Using the spin of an open shell in a 2-RDM bound: H₆²⁺ as a pentagonal pyramid with edges of 1.05 Å

H₆²⁺, as a pentagonal pyramid (apex last) with edges of 1.05 Å. We keep all 4 electrons, in 6 delocalized ROHF/cc-pVDZ orbitals of the triplet, named by their main parts. Filled in the mean field: 1 = s(H1) + s(H2) + s(H3) + s(H4) + s(H5) + s(H6). Half filled: 2 = s(H1) − s(H3) + s(H5), 3 = s(H1) + s(H2) − s(H4) − s(H5). Empty: 4 = s(H6), 5 = s(H1) − s(H2) + s(H4) − s(H5), 6 = s(H2) − s(H3) + s(H4).

H = Σ h_pq E_pq + ½ Σ (pq|rs)(E_pq E_rs − δ_qr E_ps), where E_pq = a_p†a_q + b_p†b_q, and a and b annihilate up and down electrons. Our bounds are for this finite model, defined by these rounded integrals, with h_pq = h_qp, (pq|rs) = (qp|rs) = (rs|pq) and all others zero. All energies are in millihartree.
h11 = −3146, h22 = −2518, h33 = −2518, h44 = −2213, h55 = −1894, h66 = −1894, h14 = −125
(11|11) = 588, (11|22) = 500, (11|33) = 500, (11|44) = 544, (11|55) = 468, (11|66) = 469, (22|22) = 508, (22|33) = 434, (22|44) = 441, (22|55) = 459, (22|66) = 458, (33|33) = 508, (33|44) = 441, (33|55) = 458, (33|66) = 459, (44|44) = 603, (44|55) = 413, (44|66) = 413, (55|55) = 524, (55|66) = 395, (66|66) = 524
(12|12) = 116, (13|13) = 116, (14|14) = 104, (15|15) = 48, (16|16) = 48, (23|23) = 37, (24|24) = 40, (25|25) = 97, (26|26) = 97, (34|34) = 40, (35|35) = 97, (36|36) = 97, (45|45) = 27, (46|46) = 27, (56|56) = 64
(11|14) = 69, (22|14) = 3, (22|16) = −41, (22|26) = 24, (22|35) = 24, (22|46) = 28, (33|14) = 3, (33|16) = 41, (33|26) = −24, (33|35) = −24, (33|46) = −28, (44|14) = 133, (55|12) = 75, (55|14) = −14, (55|24) = −43, (55|26) = −64, (55|35) = 64, (66|12) = −75, (66|14) = −14, (66|24) = 43, (66|26) = 64, (66|35) = −64
(12|24) = −50, (12|26) = −83, (12|35) = 83, (13|25) = 83, (13|34) = −50, (13|36) = 83, (13|56) = −75, (15|23) = 41, (15|25) = 33, (15|36) = −33, (15|45) = −33, (16|26) = −33, (16|35) = −33, (16|46) = −33, (23|25) = 24, (23|36) = −24, (23|45) = −28, (24|26) = 44, (24|35) = −44, (25|34) = −44, (25|36) = 36, (25|45) = −25, (25|56) = −64, (26|35) = −36, (26|46) = 25, (34|36) = −44, (34|56) = 42, (35|46) = 24, (36|45) = 24, (36|56) = −64

How cheaply can we narrow the window on the energy E of the lowest triplet, and how much comes from its spin alone? The variational 2-RDM (two-electron reduced density matrix) lower bound, or bootstrap, is a semidefinite program. Its unknowns are the one- and two-body moments (expectation values), and it minimizes ⟨H⟩ under conditions that the true state meets. The moments that it finds, the minimizer, need not be those of any state. They can be taken real, and averaged over spin rotations and the changes of orbitals' signs that leave H unchanged. For an open shell, averaging over rotations makes the program smaller but the bound weaker. We start with the sum rules ⟨N⟩ = 4, ⟨E_pq N⟩ = 4⟨E_pq⟩ and ⟨S²⟩ = 2, and with ⟨O†O⟩ ≥ 0 for every O that removes two electrons (the P condition), adds two (Q) or moves one (G). Our plan from the start is to take the state with Sz = S in place of the average over rotations. In the first step we compare that with some cheap conditions, and then we set a target for the gap. At each later step we try further conditions, going on to larger ones, up to a limit, if none gains much. We shortlist them by their results, and from that list keep the cheapest that meets the target, or else the cheapest that gains at least three quarters as much as the best.

For orbital 1, say, α1 = a1†a1, β1 = b1†b1, α1′ = 1 − α1, n1 = E11, m1 = 2 − n1, q1 = n1 − 1, S1 is its spin, and z1 and s1 project on zero and single occupation. A configuration lists the number of electrons in each orbital. The upper bound comes from a trial state, here the lowest triplet eigenvector, at −8620.763. Its main configurations, with their weights rounded down, are 211000 96.6%, 111100 0.97%, 111001 0.80%, 102010 0.40%, 120010 0.40%, 011200 0.36%. Numbers are computed in floating point unless they are called proved. Proved bounds are rounded outwards. Unproved energies and gains can be off by 1 in their last digit, as we round them so that they add up. Working uses the printed numbers, an expectation value given without working uses the unrounded moments, and a 0 may be a small number rounded.

Step 1. P, Q and G give −8630.767, which leaves a gap of 10.004. We show a few of the moments, rounded, in units of 10⁻⁴. We mostly pick ones that differ a lot from the trial state's, or that a test below depends on.
moment | meaning | trial state | minimizer
s3 | orbital 3 singly occupied | 9893 | 9953
z1 | orbital 1 empty | 49 | 137
S2·S5 | spin correlation of orbital 2 and orbital 5 | 0 | −32
S2·S6 | spin correlation of orbital 2 and orbital 6 | 0 | −32
S3·S5 | spin correlation of orbital 3 and orbital 5 | 0 | −32
E31² | a pair from orbital 1 to orbital 3 | −2 | −42
E41² | a pair from orbital 1 to s(H6) | −1188 | −1753
Against the trial state, the minimizer changes the terms of H that move no electrons by +11.05. Among the others, it saves most on moving a pair from orbital 1 to s(H6) (−5.87), then an electron from orbital 1 to orbital 6 (−4.02), then two electrons from orbitals 1 and 3 to orbitals 2 and 5 (−1.99).

In this step we search separately for inequalities that involve the total spin, and reserve up to two numbered tests for them, even if other kinds of test promise more. To find the other numbered tests, we scan thousands of simple inequalities at the minimizer, and pick a few that it breaks, favouring short ones with a large estimated gain. For contrast, we sometimes add one that it meets.

(1) Let T = S1 + S4, the spin of orbital 1 and s(H6), and R = S − T. They must couple to spin 1, so T·S = ½(S² + T² − R²) is 0 if T² = 0, and otherwise has these ranges: T² = ¾, −½ to 1; T² = 2, −1 to 2. So 4 T² − 3 T·S ≥ 0.
⟨T²⟩ = ⟨¾ s1 + ¾ s4 + 2 S1·S4⟩ = ¾(190) + ¾(64) + 2(9) = 208.5
⟨T·R⟩ = ⟨S1·S2 + S1·S3 + S1·S5 + S1·S6 + S2·S4 + S3·S4 + S4·S5 + S4·S6⟩ = −22 + (−22) + 12 + 12 + 5 + 5 + 4 + 4 = −2
With T·S = T² + T·R, ⟨4 T² − 3 T·S⟩ = ⟨T² − 3 T·R⟩ = 208.5 − 3(−2) = 214.5, so it holds. The trial state gives 491.

(2) An orbital that is empty or doubly occupied acts as a spin ½ (Anderson's pseudospin), which adding a pair flips. W = ¼[(n1 − 1)(n3 − 1) − (E13² + E31²)] is a product of the pseudospins of orbitals 1 and 3. It is ¼ or −¾ if neither is singly occupied, and otherwise 0. So W ≤ ¼(1 − s3).
⟨¼(1 − s3) − W⟩ = ⟨¼ − ¼ q3 − ¼ s3 + ¼ m1q3 + ½ E31²⟩ = 2500 − ¼(−28) − ¼(9953) + ¼(−55) + ½(−42) = −16, which is impossible. The trial state gives 31. Mixing in 16/47 ≈ 34% of the trial state would repair it, so alone it can close at most that much of the gap.

Erdahl's T1 condition is ⟨O†O + OO†⟩ ≥ 0 for any sum O of products of three annihilators. The three-body terms cancel. T2 is like T1, but for products of a creator followed by two annihilators. Braces limit O to some orbitals. Three sets in braces give the orbitals for each of O's three factors. Doublet or quartet limits O to that spin.
A condition's cost is its number of Lagrange multipliers: one for an equation or inequality, and r(r + 1)/2 for each spin block with r rows, which makes 2034 for P, Q and G. Its least eigenvalue is that of its matrix at the current minimizer, in the moments' units, with a row for each distinct product of operators. Its gain is the rise in the bound when we add it and solve again.
Instead of averaging over rotations, we can take the member |ψ⟩ of the multiplet with Sz = S. Its up and down moments are then separate unknowns, the sum rules say that N↑ − 3, N↓ − 1 and S₊ = Σ a_p†b_p annihilate it, and each block has one change in Sz instead of one spin.
To search for good orbitals for a type of condition, we estimate the gains of many choices, solve with up to three of the most promising, and list the best. Other candidates may just take the orbitals of a numbered test. In all we solve with 12 conditions, and list 7.
condition | cost | least eigenvalue | gain
(1) alone | 1 | – | 0.000
(2) alone | 1 | – | 0.041
quartet T2 on {1,2,3} | 45 | 80 | 0.000
T1 on {2,3}{2,3}{1,5,6} | 84 | −78 | 0.774
T1 on {1,2,3,6} | 220 | −42 | 0.281
T2 on {2,3}†{1,2,3}{2,3,6} | 484 | −51 | 0.403
P, Q and G for Sz = S | 5772 | – | 8.623
Taking Sz = S gains most in this table, but we put a low cap on the others' cost. Adding all of T1 instead would gain 2.908 at a cost of 2695. As planned, we take Sz = S from now on, and the gap falls to 1.381. We set a target of 0.3.

Step 2.
moment | meaning | trial state | minimizer
m1n6 | holes in orbital 1 times electrons in orbital 6 | 118 | 145
n5n6 | electrons in orbital 5 times electrons in orbital 6 | 26 | 57
q2q3 | excess electrons in orbital 2 times excess electrons in orbital 3 | −61 | −40
α2 − β2 | spin density of orbital 2 | 9764 | 9754
α3 − β3 | spin density of orbital 3 | 9764 | 9754

The negative eigenvalues of the whole T1 matrix, over spin orbitals, add up to −422 in those units, with most weight on products of the orbitals 236 (8%), 136 (6%), 126 (6%) and 125 (6%). Those of T2 add up to −1855, led by 6†25 (2%), 5†26 (2%), 2†13 (2%) and 3†12 (2%).

(3) W = ¼[(n2 − 1)(n3 − 1) − (E23² + E32²)] is a product of the pseudospins of orbitals 2 and 3. It is ¼ or −¾ if neither is singly occupied, and otherwise 0. So W ≤ ¼(1 − s2).
⟨¼(1 − s2) − W⟩ = ⟨¼ α3 + ¼ β3 + ½ α2β2 − ¼ α2α3 − ¼ β2α3 − ¼ α2β3 − ¼ β2β3 + a3†b3†b2a2⟩ = ¼(9863) + ¼(109) + ½(42) − ¼(9770) − ¼(67) − ¼(67) − ¼(0) + (−42) = −4, which is impossible. The trial state gives 1.5. So alone it can close at most 4/5.5 ≈ 73% of the gap.

(4) X = α4 + β5 + β6 − α1′ takes integer values, so X(X − 1) ≥ 0.
⟨½X(X − 1)⟩ = ⟨α1′ − α1′α4 − α1′β5 − α1′β6 + α4β5 + α4β6 + β5β6⟩ = 76 − 70 − 7 − 7 + 0 + 0 + 0 = −8, which is impossible. The trial state gives 0.5.

T2′ extends T2 by letting each of its two squares add its own single annihilators, on any of the same orbitals, to O. We can ask that a few orbitals have a positive reduced density matrix, with only the electron numbers and spins that the other orbitals can complete. Its higher moments are new unknowns, shared with any other condition on those orbitals. Spin-resolved P, Q and G count only the part of O|ψ⟩ whose spin equals its Sz = M ≥ 0. With O′ = [S₊, O] and O″ = [S₊, O′], its squared norm is ⟨O†O⟩ − ⟨O′†O′⟩/(2M + 2) + ⟨O″†O″⟩/(2(2M + 2)(2M + 3)).
We solve with 12 conditions, and list 9.
condition | cost | least eigenvalue | gain
(4) alone | 1 | – | 0.026
(3) alone | 1 | – | 0.096
(3) for every choice of orbitals | 30 | – | 0.116
T1 on {2,3,5} | 92 | −12 | 0.251
density matrix of {2,3,6} | 116 | – | 0.317
T2′ on {2,3} | 216 | −12 | 0.121
spin-resolved P | 906 | −18 | 0.574
spin-resolved Q | 906 | −2.7 | 0.068
spin-resolved G | 3960 | −19 | 0.494
We keep spin-resolved P, and the gap falls to 0.807.

Step 3. The unit is now 10⁻⁵.
moment | meaning | trial state | minimizer
n5n6 | electrons in orbital 5 times electrons in orbital 6 | 261 | 465
α2 − β2 | spin density of orbital 2 | 97640 | 97549
α3 − β3 | spin density of orbital 3 | 97639 | 97548
S5·S6 | spin correlation of orbital 5 and orbital 6 | 6 | 52
E62E53 | electrons from orbital 2 to orbital 6 and from orbital 3 to orbital 5 | 4381 | 4864

The negative eigenvalues of T1 add up to −1974, led by 146 (8%), 145 (8%), 236 (7%) and 235 (6%). Those of T2 add up to −9801, led by 6†25 (2%), 5†26 (2%), 1†16 (2%) and 1†15 (2%).

(5) This tests the amplitude for moving two electrons from orbitals 2 and 5 to orbitals 3 and 6 with the T2 operators u = b6†a3a6, v = b6†a2a5, w = b2†a3a6 and x = b6†a1a5, writing (u,v) for ⟨u†v + vu†⟩.
(u,u) = ⟨α3α6β6′ + α3′α6′β6⟩ = ⟨β6 + α3α6 − α3β6 − α6β6⟩ = 137 + 472 − 102 − 101 = 406
(v,v) = ⟨α2α5β6′ + α2′α5′β6⟩ = ⟨β6 + α2α5 − α2β6 − α5β6⟩ = 137 + 472 − 103 − 34 = 472
(w,w) = ⟨β2′α3α6 + β2α3′α6′⟩ = ⟨β2 − β2α3 − β2α6 + α3α6⟩ = 1074 − 655 − 418 + 472 = 473
(x,x) = ⟨α1α5β6′ + α1′α5′β6⟩ = ⟨α5 − α1′α5 + α1′β6 − α5β6⟩ = 1195 − 229 + 69 − 34 = 1001
(u,v) = ⟨a3†a6†a5a2⟩ = 392
(u,w) = ⟨b6†b2 − b6†b2α3 − b6†b2α6⟩ = −1 − 116 − 114 = −231
(u,x) = ⟨a3†a6†a5a1⟩ = 78
(v,w) = 0
(v,x) = ⟨a2†a1α5 − a2†a1β6⟩ = −77 − 47 = −124
(w,x) = 0
For O = 5u − 4v + 2w − x, (O,O) = 25(406) + 16(472) + 4(473) + 1001 − 40(392) + 20(−231) − 10(78) − 16(0) + 8(−124) − 4(0) = −1477, which is impossible. The trial state gives 1456. So alone it can close at most 1477/2933 ≈ 50% of the gap.

We solve with 13 conditions, and list 9.
condition | cost | least eigenvalue | gain
(5) alone | 1 | – | 0.049
(5) with any coefficients | 10 | −34 | 0.052
T1 on {1,4,6} | 92 | −82 | 0.015
density matrix of {1,4,6} | 116 | – | 0.027
T2′ on {1,2} | 216 | 167 | 0.000
T1 on {2,3,5,6} | 620 | −58 | 0.164
spin-resolved Q | 906 | 0 | 0.000
T2 on {5,6}†{2,3}{2,3,5,6} | 1300 | −109 | 0.206
spin-resolved G | 3960 | −40 | 0.099
The last addition has cut the gain of spin-resolved Q from 0.068 to 0.000. We keep T1 on {2,3,5,6}, and the gap falls to 0.643.

Step 4. The unit is now 10⁻⁴.
moment | meaning | trial state | minimizer
m1q3 | holes in orbital 1 times excess electrons in orbital 3 | −7 | −26
α2 − β2 | spin density of orbital 2 | 9764 | 9757
α3 − β3 | spin density of orbital 3 | 9764 | 9757
S3·S4 | spin correlation of orbital 3 and s(H6) | −28 | −30
E62E53 | electrons from orbital 2 to orbital 6 and from orbital 3 to orbital 5 | 438 | 472
Against the trial state, the minimizer changes the terms of H that move no electrons by +1.32. Among the others, it saves most on moving two electrons from orbitals 2 and 3 to orbitals 5 and 6 (−0.48), then a pair from orbital 1 to s(H6) (−0.25), then an electron from orbital 1 to orbital 6 (−0.22).

The negative eigenvalues of T1 add up to −195, led by 146 (8%), 145 (8%), 236 (6%) and 126 (6%). Those of T2 add up to −903, led by 1†16 (2%), 1†15 (2%), 1†12 (2%) and 1†13 (2%).

(6) This tests the amplitude for moving an electron from orbital 1 to s(H6) with the T2 operators u = b4†a3a4, v = b4†a2a5, w = b4†a3a6 and x = b4†a1a3.
(u,u) = ⟨α3α4β4′ + α3′α4′β4⟩ = ⟨β4 + α3α4 − α3β4 − α4β4⟩ = 66 + 72 − 64 − 38 = 36
(v,v) = ⟨α2β4′α5 + α2′β4α5′⟩ = ⟨β4 − α2β4 + α2α5 − β4α5⟩ = 66 − 64 + 48 − 2 = 48
(w,w) = ⟨α3β4′α6 + α3′β4α6′⟩ = ⟨β4 − α3β4 + α3α6 − β4α6⟩ = 66 − 64 + 48 − 2 = 48
(x,x) = ⟨α1α3β4′ + α1′α3′β4⟩ = ⟨α3 − α1′α3 + α1′β4 − α3β4⟩ = 9863 − 57 + 38 − 64 = 9780
(u,v) = ⟨a2†a5†a4a3⟩ = 33
(u,w) = ⟨a6†a4α3 − a6†a4β4⟩ = 33 − 0 = 33
(u,x) = ⟨−a4†a1α3 + a4†a1β4⟩ = −(−491) + (−33) = 458
(v,w) = ⟨a3†a6†a5a2⟩ = 37
(v,x) = ⟨a2†a5†a3a1⟩ = −7
(w,x) = ⟨−a6†a1α3 + a6†a1β4⟩ = −7 + 0 = −7
For O = 20u − 7v − 7w − x, (O,O) = 400(36) + 49(48) + 49(48) + 9780 − 280(33) − 280(33) − 40(458) + 98(37) + 14(−7) + 14(−7) = −4486, which is impossible. The trial state gives 1044. So alone it can close at most 4486/5530 ≈ 81% of the gap.

We solve with 20 conditions, and list 12. From a long list like this one we also drop some at random, but never the best of all.
condition | cost | least eigenvalue | gain
(6) alone | 1 | – | 0.029
density matrices of {1,2,4}, {1,3,4}, {1,4,5} and {1,4,6} | 464 | – | 0.088
T2 on {4}†{2,3}{1,4,5,6} | 672 | −9.6 | 0.089
spin-resolved Q | 906 | 0.62 | 0.000
T2 on {5,6}†{2,3}{2,3,5,6} | 1300 | −2.8 | 0.045
T1 on {1,3,4,5,6} | 2660 | −10 | 0.136
T2 on {2,4,6}†{1,2}{1,2,4,6} | 2892 | −8.7 | 0.032
spin-resolved G | 3960 | −6.6 | 0.095
T2 on {2,4,6}†{1,4,6}{3,4,5,6} | 8412 | −9.2 | 0.099
all of T1 | 8610 | −17 | 0.520
T2′ on {1,4,5,6} | 9912 | −5.0 | 0.199
T2 on {2,3,4,5}†{1,3,4,5}{1,2,3,4,5} | 20272 | −9.4 | 0.135
We keep all of T1, and the gap falls to 0.123.

That meets the target. All three spin-resolved conditions, in place of our additions, would leave 0.708. Leaving out each addition in turn would lose 0.004, 0.000 and 0.520. So spin-resolved P, the costliest that the target can spare, could now be dropped, which would save 906 and leave a gap of 0.127. For comparison, P, Q and G for Sz = S would leave 0.127 with all of T1 at a cost of 8610, or 0.000 with all of T2′ at a cost of 109632.

For the conditions that we kept, the Lagrange multipliers write H as a constant plus terms with nonnegative expectation values (a sum-of-squares certificate, too long to print). Rounding them and the trial state, checking in exact arithmetic and rounding the result outwards proves −8620.886 ≤ E ≤ −8620.762.
Evaluating the certificate in the trial state shows where the remaining gap is, rounded so as to add up: 0.001 in P, 0.015 in G, 0.014 in spin-resolved P and 0.093 in all of T1. The other conditions have under 0.001 each.